Frustrating spins 5/2 on a 6-site fragment of the triangular lattice

All 6 sites have spin s = 5/2. H = Σ J Sᵢ·Sⱼ over 7 bonds:
J = 3 on 4–5, 5–6
J = 1 on 1–2, 1–3, 1–4
J = x on 2–4, 3–4
As x rises from 0, bound the first point x* at which the ground state's total spin changes.

Bounds are rounded outwards (lower ones down, upper ones up), and the intercepts and slopes of the states' lines are rounded up. Percentages come from the printed bounds.

Write H = A + xB. For x ≤ 0, Lieb–Mattis applies to the sublattices {1,5} and {2,3,4,6}, of spins 2×5/2 = 5 and 4×5/2 = 10, so S = 5. Let E be the lowest energy with S = 5, and F that of the other 15 sectors. Certified diagonalization (0.4 s) gives, at x = 0:
S | multiplets | energy ≥ | slope ⟨B⟩ ≤
1 | 315 | −57.476 | −6.927
2 | 475 | −59.605 | −2.421
3 | 575 | −61.647 | 2.141
4 | 609 | −63.625 | 6.746
5 | 581 | −65.544 | 11.358
6 | 505 | −60.175 | 11.218
7 | 405 | −53.854 | 11.018
8 | 300 | −46.555 | 10.740
The 8 sectors left out have energy ≥ −55.110.

Split B into solvable pieces, with S(…) summing spins:
  S₄·S(2,3) ≥ −(5/2)×(5 + 1) = −15
So B ≥ −15. By Weyl, F ≥ −63.625 − 15x while E's state at x = 0 gives E ≤ −65.543 + 11.358x, so x* ≥ 1.918/26.358 ≥ 0.0727.

E and F are concave, so they lie above their chords and below their states' lines ⟨A⟩ + x⟨B⟩. The spin holds while one of E's lines is under F's chords, and has changed once one of F's lines is under E's chords. A coarse scan first finds the spin changed at x = 0.5, so start there.
x = 0.5: E ≥ −60.074 with line −65.254 + 10.362x, and F ≥ −61.739 (S = 2) with line −58.776 − 5.924x.
  −65.543 + 11.358x minus F's chord is −1.918 at 0 and 1.875 at 0.5, so x* ≥ 0.5×1.918/3.793 ≥ 0.25.
  −58.776 − 5.924x minus E's chord is 6.768 at 0 and −1.664 at 0.5, so x* ≤ 0.5×6.768/8.432 ≤ 0.41.
x = 0.3: E ≥ −62.202 with line −65.464 + 10.879x, and F ≥ −61.887 (S = 4) with line −63.34 + 4.848x.
  [0, 0.3] is safe: at worst, at 0.3, −62.200 < −61.887.
  −65.464 + 10.879x minus F's chord is −0.3133 at 0.3 and 1.7145 at 0.5, so x* ≥ 0.3 + 0.2×0.3133/2.0278 ≥ 0.330.
  −63.34 + 4.848x minus E's chord is 0.3164 at 0.3 and −0.842 at 0.5, so x* ≤ 0.3 + 0.2×0.3164/1.1584 ≤ 0.355.
x = 0.37: E ≥ −61.4452 with line −65.4121 + 10.7218x, and F ≥ −61.562 (S = 4) with line −63.195 + 4.414x.
  −65.4121 + 10.7218x minus F's chord is −0.30856 at 0.3 and 0.116966 at 0.37, so x* ≥ 0.3 + 0.07×0.30856/0.425526 ≥ 0.3507.
  −63.195 + 4.414x minus E's chord is 0.3312 at 0.3 and −0.11662 at 0.37, so x* ≤ 0.3 + 0.07×0.3312/0.44782 ≤ 0.3518.

So 0.3507 ≤ x* ≤ 0.3518. The width is 0.31% of the lower end, and Weyl's bound reached 21% of that end. To first order in x, S = 4 would cross at (−63.625 + 65.544)/(11.358 − 6.746) ≈ 0.416. Classical spins start to cant near 0.333. Further diagonalization finds a ground state with S = 4 at x = 0.353; S = 2 at x = 0.5; S = 0 at x = 1, 1.5, 2, 3, 5 and 10.